Three protons and four neutrons in the 0d5/2 shell with an attraction in J = 2 pairs alone: bounds on the lowest I = 3/2, T = 1/2 level

Three protons and four neutrons occupy one j = 5/2 orbit, a finite basis of 12 states. In MeV,
H = −n₂,
where n_J counts the pairs of angular momentum J = 0, …, 5 (isospin 1 for even J, 0 for odd). The lowest level thus has as many J = 2 pairs as its quantum numbers permit. Bound E, the lowest of the three levels with total spin I = 3/2 and isospin T = 1/2.

Bounds are rounded outwards (lower ones down, upper ones up). Gaps and percentages come from the printed numbers.

⟨H⟩ depends only on the mean n_J ≥ 0, so minimizing it under any conditions that every state obeys bounds E from below. There are 7·6/2 = 21 pairs, so E ≥ 21·(−1) = −21. Written as a sum over pairs, T² fixes Y = n₀ + n₂ + n₄ at T(T + 1)/2 + 3·7·5/8 = 27/2. Likewise I² fixes X = 2 n₁ + 6 n₂ + 12 n₃ + 20 n₄ + 30 n₅ at I(I + 1) + 7·5·j(j + 1) = 15/4 + 1225/4 = 310. These sum rules give −13.22, at n₂ = 185/14, n₄ = 2/7 and n₅ = 15/2.

The square of the rank-k multipole operator (k = 2, …, 5) can't be negative. Recoupled into pairs, it is G_k = 7 + 2 Σ R_k(J) n_J ≥ 0, with R_k(J) = −6(−1)^J{5/2 5/2 J; 5/2 5/2 k} (a 6j symbol). The isovector one (k ≥ 1) is G′_k = 21 + 2 (Σ_(J even) − 3 Σ_(J odd)) R_k(J) n_J ≥ 0. The five holes form pairs too. In a channel of w = 2J + 1 (singlet) or 3(2J + 1) (triplet) states, reordering the operators counts h_J = n_J + w(1 − 2·7/12) ≥ 0 of them, so n₀ ≥ 1/2, n₁ ≥ 1/2, n₂ ≥ 5/2, n₃ ≥ 7/6, n₄ ≥ 9/2 and n₅ ≥ 11/6. The SO(5) quasi-spin Casimir gives n₀ = [(7 − v)(11 − v)/4 + t(t + 1) − 3/4]/6 at seniority v and reduced isospin t. State counting allows (v, t) = (3, 3/2), (3, 1/2) and (5, 1/2), with n₀ = 11/6, 4/3 and 1/2, so n₀ ≤ 11/6.

Of these 16 inequalities the minimum violates seven. Each step imposes the violated one that raises the bound most. Only the closest runners-up are named, and bounds come from the unrounded minima.
1. G′₁ = 21 − (70 n₀ − 186 n₁ + 46 n₂ − 66 n₃ − 10 n₄ + 150 n₅)/35 is −199/7 there. Imposing G′₁ ≥ 0 gives E ≥ −8.78, at n₂ ≈ 8.7723, n₃ ≈ 3.4549, n₄ ≈ 4.7277 and n₅ ≈ 4.0451. In its place, n₄ ≥ 9/2 would give −9.00, G₄ (which was −6.0) would give −10.63 and G₅ (which was −2.4) would give −11.46.
2. Imposing n₀ ≥ 1/2 gives E ≥ −8.06, at n₀ = 1/2, n₂ ≈ 8.06, n₃ ≈ 3.45, n₄ ≈ 4.94 and n₅ ≈ 4.05. In its place, G₄ (which was −0.030) would give −8.76 and n₁ ≥ 1/2 would give no gain.
3. Imposing n₁ ≥ 1/2 gains nothing, but moves the minimum to n₀ = 1/2, n₁ = 1/2, n₂ ≈ 8.06, n₃ = 257/96, n₄ ≈ 4.94 and n₅ = 415/96.
Now all 16 hold. The linear program's multipliers give a certificate, in which no term after the first is negative in this sector. Using Σ n_J = 21,
H = −1805/224 + (5/32) G′₁ + (10/7) h₀ − (5/28) (Y − 27/2) + (3/56) (X − 310) ≥ −1805/224.
Leaving out one group at a time, the linear program falls to −8.76 without the hole pairs and to −8.50 without the G′_k, and can spare seniority, the even-rank G_k or the odd-rank G_k.

Trial states in this sector bound E from above. One of greatest G₂, with n_J ≈ 1.71, 1.60, 5.54, 1.59, 6.26, 4.31, gives E ≤ −5.53. The best I = 3/2, T = 1/2 vector in 33 determinants (10 ms), with n_J ≈ 0.51, 0.90, 7.04, 2.82, 5.94, 3.77, gives E ≤ −7.04. The best vector's excess of 1.02 MeV over −8.06 comes from the certificate's terms (multiplier times value in the unrounded state), led by (5/32)·6.37 for G′₁ (98%).

For O of the form a†a†a† (T1) or a†a†a (T2), the three-body terms of O†O + OO† ≥ 0 cancel, which leaves 25 matrix conditions on the n_J, of size ≤ 6. Step 3 violates eight, above all T2 at rank 5/2 and isospin 1/2. That one implies −10 n₀ + 37 n₁ − 4 n₂ + 8 n₃ + 4 n₄ − 6 n₅ ≥ 0, where step 3 has −3.5, and this cut alone gains nothing. With all 25, a minimum (uncertified) has n_J ≈ 0.50, 0.89, 7.31, 2.64, 5.69, 3.96.
conditions | E ≥ | gap | time
sum rules | −13.22 | 243% | <1 ms
linear program | −8.06 | 40% | 1 ms
+ T1 | −7.89 | 33% | 20 ms
+ T2 | −7.32 | 11% | 40 ms
Gaps to the upper bound are shares of the 2.54 MeV of binding below −4.50, the mean energy of all T = 1/2 states. So −7.32 ≤ E ≤ −7.04 MeV, with the lower bound from the T2 row, whose own certificate isn't printed.

For 7 nucleons and I = 3/2, each isospin has its own value of Y, and so its own two lower bounds and upper bound:
T | levels | linear program | + T1, T2 | E ≤
1/2 | 3 | −8.06 | −7.32 | −7.04
3/2 | 2 | −7.85 | −6.89 | −5.64
This proves that T = 1/2 lies lowest, by at least 0.15 MeV.